Three lower bounds compared for a quartic single well

A particle on the line has H = −d²/dx² + V with V = x⁴ + x² − 4x (ħ²/2m = 1). E₀ is its lowest energy. Bound E₀ by a solvable potential, by a factorization and by Temple's inequality.

Bounds are rounded outwards (lower ones down, upper ones up). Gaps and percentages come from the rounded numbers as printed.

The harmonic potential V₀ = 25x²/9 − 100x/27 has levels eₙ = (5/3)(2n + 1) − 100/81. Since
  V − V₀ + 10/9 = x⁴ − 16x²/9 − 8x/27 + 10/9 = (x² − 1)² + (2/9)(x − 2/3)² + 1/81 ≥ 0
min–max gives E₀ ≥ 35/81 − 10/9 = −55/81.

For real W(x), integrating ‖ψ′ + Wψ‖² by parts gives H = A†A + U, with A = d/dx + W and U = V + W′ − W². As A†A ≥ 0, E₀ ≥ inf U, and a number lies under U if the difference can be written with no negative term. With W = kx² + bx + a, U = (1 − k²)x⁴ − 2bkx³ + (−2ak − b² + 1)x² + (−2ab + 2k − 4)x + b − a², and inf U is largest near a = −1.10, b = 1.17 and k = 0.629. For W = 11x²/20 + 5x/4 − 23/20,
  W′ = 11x/10 + 5/4 and W² = 121x⁴/400 + 11x³/8 + 119x²/400 − 23x/8 + 529/400
  U = 279x⁴/400 − 11x³/8 + 281x²/400 − x/40 − 29/400
  U + 67/800 = (279/400)x²(x − 275/279)² + (1/72)(x − 9/10)² + 17x²/1550 ≥ 0
so E₀ ≥ −67/800 > −0.084.

Let E₁ be the next level. The harmonic potential V₀ = 4x² − 4x has levels eₙ = 2(2n + 1) − 1. Since
  V − V₀ + 9/4 = x⁴ − 3x² + 9/4 = (x² − 3/2)² ≥ 0
min–max gives E₁ ≥ 5 − 9/4 = 11/4. If E₁ ≥ ρ, then (H − E₀)(H − ρ) ≥ 0, so a state of mean energy η < ρ and variance σ² gives Temple's bounds η − σ²/(ρ − η) ≤ E₀ ≤ η.

For ψ = (1 − 2x/5)φ with φ = e^(−(x − 1)²), Hψ = (−2x⁵/5 + x⁴ + 6x³/5 − 23x²/5 + 16x/5 − 2/5)φ. Averaging over the normalized φ², x is Gaussian with mean 1 and variance 1/4, so ⟨x⟩ = 1, ⟨x²⟩ = 5/4, ⟨x³⟩ = 7/4, ⟨x⁴⟩ = 43/16, ⟨x⁵⟩ = 71/16, ⟨x⁶⟩ = 499/64, ⟨x⁷⟩ = 925/64, ⟨x⁸⟩ = 7193/256, ⟨x⁹⟩ = 14593/256 and ⟨x¹⁰⟩ = 123109/1024. Then
  ‖ψ‖² = ⟨4x²/25 − 4x/5 + 1⟩ = 1/5 − 4/5 + 1 = 2/5
  (ψ, Hψ) = ⟨4x⁶/25 − 4x⁵/5 + 13x⁴/25 + 76x³/25 − 147x²/25 + 84x/25 − 2/5⟩ = 499/400 − 71/20 + 559/400 + 133/25 − 147/20 + 84/25 − 2/5 = 1/40
  ‖Hψ‖² = ⟨4x¹⁰/25 − 4x⁹/5 + x⁸/25 + 152x⁷/25 − 258x⁶/25 − 108x⁵/25 + 701x⁴/25 − 152x³/5 + 348x²/25 − 64x/25 + 4/25⟩ = 123109/6400 − 14593/320 + 7193/6400 + 703/8 − 64371/800 − 1917/100 + 30143/400 − 266/5 + 87/5 − 64/25 + 4/25 = 497/3200
so η = (1/40)/(2/5) = 1/16 and σ² = (497/3200)/(2/5) − (1/16)² = 123/320. Thus E₀ ≥ 1/16 − (123/320)/(11/4 − 1/16) = −277/3440 > −0.081.

So −0.081 ≤ E₀ ≤ 0.063, a gap of 6.6% of the zero-point energy (2.18). Numerically (uncertified) E₀ ≈ 0.0243. On the same scale the lower bounds −0.680, −0.084 and −0.081 miss it by 32%, 5.0% and 4.8%, and the upper by 1.8%.